Order of two Bloch levels at M in a hexagonal lattice with plane group p31m

A particle in the infinite continuum has H = −∇² + V, with

V = 0.3 C₁ − 0.2 C₂ − 0.1 C₃ − 0.05 C₄
C₁ = cos x + cos y + cos(x − y)
C₂ = cos(2x − y) + cos(x − 2y) + cos(x + y)
C₃ = cos 2x + cos 2y + cos(2x − 2y)
C₄ = sin(3x − 2y) + sin(3x − y) − sin(2x − 3y) − sin(2x + y) − sin(x − 3y) − sin(x + 2y)

The coordinates are the phases bᵢ·r of the cell's reciprocal basis, so ∇² = ∂x² + ∂x∂y + ∂y², with energies in units of ħ²b₁²/2m. Reciprocal vectors G = (h, j) have integer entries, and |G|² = h² + hj + j².

At Bloch vector k = (1/2, 0), sector A is even under (x, y) → (−x, −x + y). Sector B is odd under (−x, −x + y). Bound their lowest levels, E_A and E_B, and Δ = E_B − E_A.

Bounds are rounded outwards (lower ones down, upper ones up). Percentages, and bounds on Δ for this V, come from the printed numbers.

Term by term V ≥ −(0.3×3 + 0.2×3 + 0.1×3 + 0.05×6) = −2.1, and subdividing the cell proves V ≥ v = −0.901.

Sector A has symmetrized waves of kinetic energy 0.25, 0.75, 0.75, …, of which 19 are needed.

function | kinetic energy t | mean square
f₁ = cos(x/2) | 0.25 | 1/2
f₂ = cos(x/2 − y) | 0.75 | 1/2
f₃ = cos(3x/2 − y) + cos(x/2 + y) | 1.75 | 1
f₄ = cos(3x/2) | 2.25 | 1/2
f₅ = cos(3x/2 − 2y) + cos(x/2 − 2y) | 3.25 | 1
f₆ = sin(3x/2 − 2y) + sin(x/2 − 2y) | 3.25 | 1
f₇ = cos(5x/2 − y) + cos(3x/2 + y) | 4.75 | 1
f₈ = sin(5x/2 − y) − sin(3x/2 + y) | 4.75 | 1
f₉ = cos(5x/2 − 2y) + cos(x/2 + 2y) | 5.25 | 1
f₁₀ = sin(5x/2 − 2y) − sin(x/2 + 2y) | 5.25 | 1
f₁₁ = cos(5x/2) | 6.25 | 1/2
f₁₂ = cos(3x/2 − 3y) | 6.75 | 1/2
f₁₃ = sin(3x/2 − 3y) | 6.75 | 1/2
f₁₄ = cos(5x/2 − 3y) + cos(x/2 − 3y) | 7.75 | 1
f₁₅ = sin(5x/2 − 3y) + sin(x/2 − 3y) | 7.75 | 1
f₁₆ = sin(7x/2 − 2y) − sin(3x/2 + 2y) | 9.25 | 1
f₁₇ = sin(7x/2 − y) − sin(5x/2 + y) | 9.75 | 1
f₁₈ = sin(7x/2 − 3y) − sin(x/2 + 3y) | 10.75 | 1
f₁₉ = sin(5x/2 − 4y) + sin(3x/2 − 4y) | 12.25 | 1

C₁f₁ = (1/2) f₁ + f₂ + (1/2) f₃ + (1/2) f₄
C₂f₁ = (1/2) f₃ + (1/2) f₅ + (1/2) f₇
C₃f₁ = (1/2) f₄ + (1/2) f₅ + (1/2) f₉ + (1/2) f₁₁
C₄f₁ = (1/2) f₈ + (1/2) f₁₀ − f₁₃ − (1/2) f₁₅ + (1/2) f₁₆ + (1/2) f₁₇
Vf₁ = 0.15 f₁ + 0.3 f₂ + 0.05 f₃ + 0.1 f₄ − 0.15 f₅ − 0.1 f₇ − 0.025 f₈ − 0.05 f₉ − 0.025 f₁₀ − 0.05 f₁₁ + 0.05 f₁₃ + 0.025 f₁₅ − 0.025 f₁₆ − 0.025 f₁₇
C₁f₂ = f₁ + (1/2) f₃ + (1/2) f₅
C₂f₂ = (1/2) f₂ + f₄ + (1/2) f₉ + (1/2) f₁₂
C₃f₂ = (1/2) f₃ + (1/2) f₇ + (1/2) f₁₄
C₄f₂ = −(1/2) f₆ + (1/2) f₈ + (1/2) f₁₆ + (1/2) f₁₈ − (1/2) f₁₉
Vf₂ = 0.3 f₁ − 0.1 f₂ + 0.1 f₃ − 0.2 f₄ + 0.15 f₅ + 0.025 f₆ − 0.05 f₇ − 0.025 f₈ − 0.1 f₉ − 0.1 f₁₂ − 0.05 f₁₄ − 0.025 f₁₆ − 0.025 f₁₈ + 0.025 f₁₉

So f₁ has energy θ = 0.25 + 0.15 = 0.4, and squared couplings (after normalization) w₂ = 0.3² = 0.09, w₃ = 0.05²×2 = 0.005, w₄ = 0.1² = 0.01, w₅ = 0.15²×2 = 0.045, w₇ = 0.1²×2 = 0.02, w₈ = 0.025²×2 = 0.00125, w₉ = 0.05²×2 = 0.005, w₁₀ = 0.025²×2 = 0.00125, w₁₁ = 0.05² = 0.0025, w₁₃ = 0.05² = 0.0025, w₁₅ = 0.025²×2 = 0.00125, w₁₆ = 0.025²×2 = 0.00125 and w₁₇ = 0.025²×2 = 0.00125. Orthogonal to f₁ and f₂, H ≥ t + v ≥ 0.75 − 0.901 = −0.151. So E = −0.152 is a lower bound if the Schur complement of H − E on f₁ and f₂ is nonnegative. Each other function lowers that by at most the product of its couplings over t + v − E, which leaves 1/2 × [[a, b], [b, c]], with
a = 0.552 − 0.005/1.001 − 0.01/1.501 − 0.045/2.501 − 0.02125/4.001 − 0.00625/4.501 − 0.0025/5.501 − 0.0025/6.001 − 0.00125/7.001 − 0.00125/8.501 − 0.00125/9.001 ≥ 0.5143
c = 0.802 − 0.02/1.001 − 0.04/1.501 − 0.04625/2.501 − 0.00625/4.001 − 0.02/4.501 − 0.01/6.001 − 0.005/7.001 − 0.00125/8.501 − 0.00125/10.001 − 0.00125/11.501 ≥ 0.7281
|b| = |0.3 − 0.01/1.001 + 0.02/1.501 + 0.045/2.501 − 0.01125/4.001 − 0.01/4.501 − 0.00125/8.501| ≤ 0.3162
As a > 0 and ac ≥ b², E_A ≥ −0.152. From above, f₁ + u f₂ has energy (0.4 + 0.6 u + 0.65 u²)/(1 + u²), and u = −0.67 gives E_A ≤ 0.201.

Sector B starts at t = 0.25, 1.75, 1.75, …, of which 22 are needed.

function | t | mean square
g₁ = sin(x/2) | 0.25 | 1/2
g₂ = cos(3x/2 − y) − cos(x/2 + y) | 1.75 | 1
g₃ = sin(3x/2 − y) + sin(x/2 + y) | 1.75 | 1
g₄ = sin(3x/2) | 2.25 | 1/2
g₅ = cos(3x/2 − 2y) − cos(x/2 − 2y) | 3.25 | 1
g₆ = sin(3x/2 − 2y) − sin(x/2 − 2y) | 3.25 | 1
g₇ = cos(5x/2 − y) − cos(3x/2 + y) | 4.75 | 1
g₈ = sin(5x/2 − y) + sin(3x/2 + y) | 4.75 | 1
g₉ = cos(5x/2 − 2y) − cos(x/2 + 2y) | 5.25 | 1
g₁₀ = sin(5x/2 − 2y) + sin(x/2 + 2y) | 5.25 | 1
g₁₁ = sin(5x/2) | 6.25 | 1/2
g₁₂ = cos(5x/2 − 3y) − cos(x/2 − 3y) | 7.75 | 1
g₁₃ = sin(5x/2 − 3y) − sin(x/2 − 3y) | 7.75 | 1
g₁₄ = cos(7x/2 − 2y) − cos(3x/2 + 2y) | 9.25 | 1
g₁₅ = sin(7x/2 − 2y) + sin(3x/2 + 2y) | 9.25 | 1
g₁₆ = cos(7x/2 − y) − cos(5x/2 + y) | 9.75 | 1
g₁₇ = sin(7x/2 − y) + sin(5x/2 + y) | 9.75 | 1
g₁₈ = sin(7x/2 − 3y) + sin(x/2 + 3y) | 10.75 | 1
g₁₉ = cos(5x/2 − 4y) − cos(3x/2 − 4y) | 12.25 | 1
g₂₀ = cos(7x/2 − 4y) − cos(x/2 − 4y) | 14.25 | 1
g₂₁ = cos(9x/2 − 2y) − cos(5x/2 + 2y) | 15.25 | 1
g₂₂ = cos(9x/2 − 3y) − cos(3x/2 + 3y) | 15.75 | 1

C₁g₁ = −(1/2) g₁ + (1/2) g₃ + (1/2) g₄
C₂g₁ = −(1/2) g₃ + (1/2) g₆ + (1/2) g₈
C₃g₁ = −(1/2) g₄ − (1/2) g₆ + (1/2) g₁₀ + (1/2) g₁₁
C₄g₁ = (1/2) g₇ + (1/2) g₉ + (1/2) g₁₂ − (1/2) g₁₄ − (1/2) g₁₆
Vg₁ = −0.15 g₁ + 0.25 g₃ + 0.2 g₄ − 0.05 g₆ − 0.025 g₇ − 0.1 g₈ − 0.025 g₉ − 0.05 g₁₀ − 0.05 g₁₁ − 0.025 g₁₂ + 0.025 g₁₄ + 0.025 g₁₆
C₁g₃ = g₁ + g₄ + (1/2) g₆ + (1/2) g₈ + (1/2) g₁₀
C₂g₃ = −g₁ + (1/2) g₃ − (1/2) g₆ + g₁₁ + (1/2) g₁₃ + (1/2) g₁₅
C₃g₃ = −(1/2) g₃ + (1/2) g₈ + (1/2) g₁₇ + (1/2) g₁₈
C₄g₃ = (1/2) g₂ + (1/2) g₅ + g₉ + (1/2) g₁₂ − (1/2) g₁₆ + (1/2) g₁₉ + (1/2) g₂₀ − (1/2) g₂₁ − (1/2) g₂₂
Vg₃ = 0.5 g₁ − 0.025 g₂ − 0.05 g₃ + 0.3 g₄ − 0.025 g₅ + 0.25 g₆ + 0.1 g₈ − 0.05 g₉ + 0.15 g₁₀ − 0.2 g₁₁ − 0.025 g₁₂ − 0.1 g₁₃ − 0.1 g₁₅ + 0.025 g₁₆ − 0.05 g₁₇ − 0.05 g₁₈ − 0.025 g₁₉ − 0.025 g₂₀ + 0.025 g₂₁ + 0.025 g₂₂

Here θ = 0.25 − 0.15 = 0.1, and w₃ = 0.25²×2 = 0.125, w₄ = 0.2² = 0.04, w₆ = 0.05²×2 = 0.005, w₇ = 0.025²×2 = 0.00125, w₈ = 0.1²×2 = 0.02, w₉ = 0.025²×2 = 0.00125, w₁₀ = 0.05²×2 = 0.005, w₁₁ = 0.05² = 0.0025, w₁₂ = 0.025²×2 = 0.00125, w₁₄ = 0.025²×2 = 0.00125 and w₁₆ = 0.025²×2 = 0.00125. Keeping g₁ and g₃, with E = −0.008 below 1.75 − 0.901:
a = 0.108 − 0.04/1.357 − 0.005/2.357 − 0.02125/3.857 − 0.00625/4.357 − 0.0025/5.357 − 0.00125/6.857 − 0.00125/8.357 − 0.00125/8.857 ≥ 0.0685
c = 3.416 − 0.00125/0.857 − 0.09/1.357 − 0.12625/2.357 − 0.02/3.857 − 0.05/4.357 − 0.04/5.357 − 0.02125/6.857 − 0.02/8.357 − 0.00625/8.857 − 0.005/9.857 − 0.00125/11.357 − 0.00125/13.357 − 0.00125/14.357 − 0.00125/14.857 ≥ 3.2634
|b| = |0.5 − 0.06/1.357 + 0.025/2.357 + 0.02/3.857 + 0.0125/4.357 − 0.01/5.357 − 0.00125/6.857 − 0.00125/8.857| ≤ 0.4723
As a > 0 and ac ≥ b², E_B ≥ −0.008. From above, g₁ + u g₃ has energy (0.1 + u + 3.4 u²)/(1 + 2 u²), and u = −0.15 gives E_B ≤ 0.026.

So far −0.209 ≤ Δ ≤ 0.178, which leaves the order open. Now let P project on a sector's n functions of least kinetic energy, listed above or not. Ritz's upper bound ignores the rest. Schur's lower bound keeps the couplings to them, but lowers V to −0.901 among them. Aronszajn's lowers W = V + 0.901 ≥ 0 to WP(PWP)⁻¹PW, and also bounds the second level, which Temple's inequality needs.

sector | n | Ritz (upper) | Schur | Aronszajn | Temple | (upper − best lower)/splitting | time
A | 1 | 0.40 | −0.29 | −0.22 | no bound | 418% | 5 ms
A | 3 | 0.201 | 0.124 | 0.133 | −0.166 | 46% | 5 ms
A | 8 | 0.1551 | 0.1489 | 0.1492 | 0.1068 | 4.0% | 4 ms
A | 19 | 0.15022 | 0.14998 | 0.14998 | 0.14641 | 0.16% | 4 ms
A | 45 | 0.15000233 | 0.15000220 | 0.15000220 | 0.14999733 | 8.8×10⁻⁵% | 9 ms
B | 1 | 0.10 | −0.08 | −0.05 | −0.18 | 101% | 2 ms
B | 3 | 0.026 | −0.008 | −0.007 | −0.038 | 22% | 3 ms
B | 8 | 0.0037 | 0.0014 | 0.0014 | −0.0040 | 1.6% | 4 ms
B | 19 | 0.001761 | 0.001742 | 0.001743 | 0.001606 | 0.012% | 4 ms
B | 43 | 0.00174411 | 0.00174409 | 0.00174409 | 0.00174391 | 1.3×10⁻⁵% | 9 ms

Hence −0.14825824 ≤ Δ ≤ −0.14825809, and B is lower. Among all the levels at this k (uncertified), E_A is band 2 and E_B is band 1.

First-order perturbation theory gives Δ = −0.3. Second order gives 0.4 − 0.09/0.5 − 0.005/1.5 − 0.01/2 − 0.045/3 − 0.02125/4.5 − 0.00625/5 − 0.0025/6 − 0.0025/6.5 − 0.00125/7.5 − 0.00125/9 − 0.00125/9.5 ≈ 0.18946 for A, which is provably too high, by about 27% of |Δ|. For B it gives 0.1 − 0.125/1.5 − 0.04/2 − 0.005/3 − 0.02125/4.5 − 0.00625/5 − 0.0025/6 − 0.00125/7.5 − 0.00125/9 − 0.00125/9.5 ≈ −0.01183, which is provably too low, by about 9.2% of |Δ|.

By Hellmann–Feynman, ⟨C⟩ is a level's slope in that term's amplitude. The means in the converged states are uncertified, and the last column is proved.

term | mean in f₁ | in state A | in g₁ | in state B | Δ without the term
C₁ | 1/2 | −0.74 | −1/2 | −0.83 | [0.0185, 0.0186]
C₂ | 0 | 0.45 | 0 | 0.41 | [−0.149, −0.148]
C₃ | 0 | −0.03 | 0 | 0.01 | [−0.144, −0.143]
C₄ | 0 | 0.03 | 0 | 0.03 | [−0.149, −0.148]

Removing C₁ reverses the order.